A renormalized lower bound for the spin-½ XXZ J₁–J₂ chain with a field along x

Each site n ∈ ℤ has a spin Sₙ of length ½ (ħ = 1), and

H = Σₙ [−(SˣₙSˣₙ₊₁ + SʸₙSʸₙ₊₁) − 2 SᶻₙSᶻₙ₊₁ + 0.5 (SˣₙSˣₙ₊₂ + SʸₙSʸₙ₊₂) + SᶻₙSᶻₙ₊₂ − Sˣₙ].

Bound the ground-state energy per site, e, by consistent marginals that a matrix-product tensor compresses.

Bounds are rounded outwards (lower ones down, upper ones up). Gaps come from the printed numbers.

Take the matrix-product state with A(↑) = [[7, −2], [−2, 0]] and A(↓) = [[7, 2], [2, 0]]. On the entries 11, 12, 22 of a symmetric M, its transfer map M → ΣAMAᵀ is [[98, 0, 8], [0, 8, 0], [8, 0, 0]], with leading eigenvalue 49 + √2465 ≈ 98.65. Contracting with the fixed point [[0.925, 0], [0, 0.075]] (shown rounded) on both sides gives ⟨SˣₙSˣₙ₊₁ + SʸₙSʸₙ₊₁⟩ = 0.2035, ⟨SᶻₙSᶻₙ₊₁⟩ = 0.0400, ⟨SˣₙSˣₙ₊₂ + SʸₙSʸₙ₊₂⟩ = 0.2403, ⟨SᶻₙSᶻₙ₊₂⟩ = 0.0032 and ⟨Sˣₙ⟩ = 0.4869, so e ≤ −0.6470. Bond dimension χ = 32 gives e ≤ −0.649187. The best product state found has −0.625000, which puts the correlation energy at about 0.024187. Gaps to −0.649187, in brackets below, are fractions of that.

Minimizing the energy over density matrices of a window whose left and right marginals agree gives e ≥ −0.6559 on 3 sites (28%), −0.6546 on 4 (22%), −0.6510 on 5 (7.5%), −0.6508 on 6 (6.7%) and −0.65003 on 7 (3.5%), the last in 2 s.

Beyond six sites, keep only ω = (1⊗W⊗1)ρ(1⊗W⊗1)ᵀ, of side 4χ², where W sends the inner spins to the product of their matrices: ↑↑ → [[53, −14], [−14, 4]], ↑↓ → [[45, 14], [−14, −4]], ↓↑ → [[45, −14], [14, −4]], ↓↓ → [[53, 14], [14, 4]], and so on. If R and L multiply in one more spin's matrix on the right and on the left, the next length's ω′ ⪰ 0 has tr_right ω′ = (1⊗R)ω(1⊗R)ᵀ and tr_left ω′ = (L⊗1)ω(L⊗1)ᵀ. The state is also averaged over the rotation by π about x, which the six-site ρ must respect. The true state meets all these conditions whatever the tensor, so each entry below is a lower bound on e. A column ends when it stalls, closes the gap or grows costly.

sites | side of ρ | the tensor above | a χ = 3 tensor with energy −0.649177 | a χ = 4 tensor with energy −0.649181
8 | 256 | −0.64984 (2.7%), 0.2 s | −0.64951 (1.3%), 0.6 s | −0.64951 (1.3%), 4 s
12 | 4096 | −0.64984 (2.7%), 0.4 s | −0.649249 (0.26%), 2 s | −0.649248 (0.25%), 15 s
16 | 65536 | not run | −0.649195 (0.033%), 3 s | −0.649194 (0.029%), 27 s
24 | 2²⁴ | not run | −0.649190 (0.012%), 6 s | −0.649189 (0.0083%), 54 s

Compression leaves a gap of 0.000002 at best in this table, 422 times smaller than the 0.000843 of seven full sites. A random χ = 2 tensor gives −0.6508 (6.7%) on 12 sites. Altogether −0.649189 ≤ e ≤ −0.649187. The lower bound comes from the table's entry for 24 sites and χ = 4, and the upper from the state with χ = 32, by separate certificates that are not printed.

uncertified mean | optimum on 24 sites, χ = 4 | a trial state of large χ
SˣₙSˣₙ₊₁ + SʸₙSʸₙ₊₁ | 0.1943 | 0.1943
SᶻₙSᶻₙ₊₁ | 0.0449 | 0.0449
SˣₙSˣₙ₊₂ + SʸₙSʸₙ₊₂ | 0.2357 | 0.2357
SᶻₙSᶻₙ₊₂ | −0.0023 | −0.0023
Sˣₙ | 0.4807 | 0.4807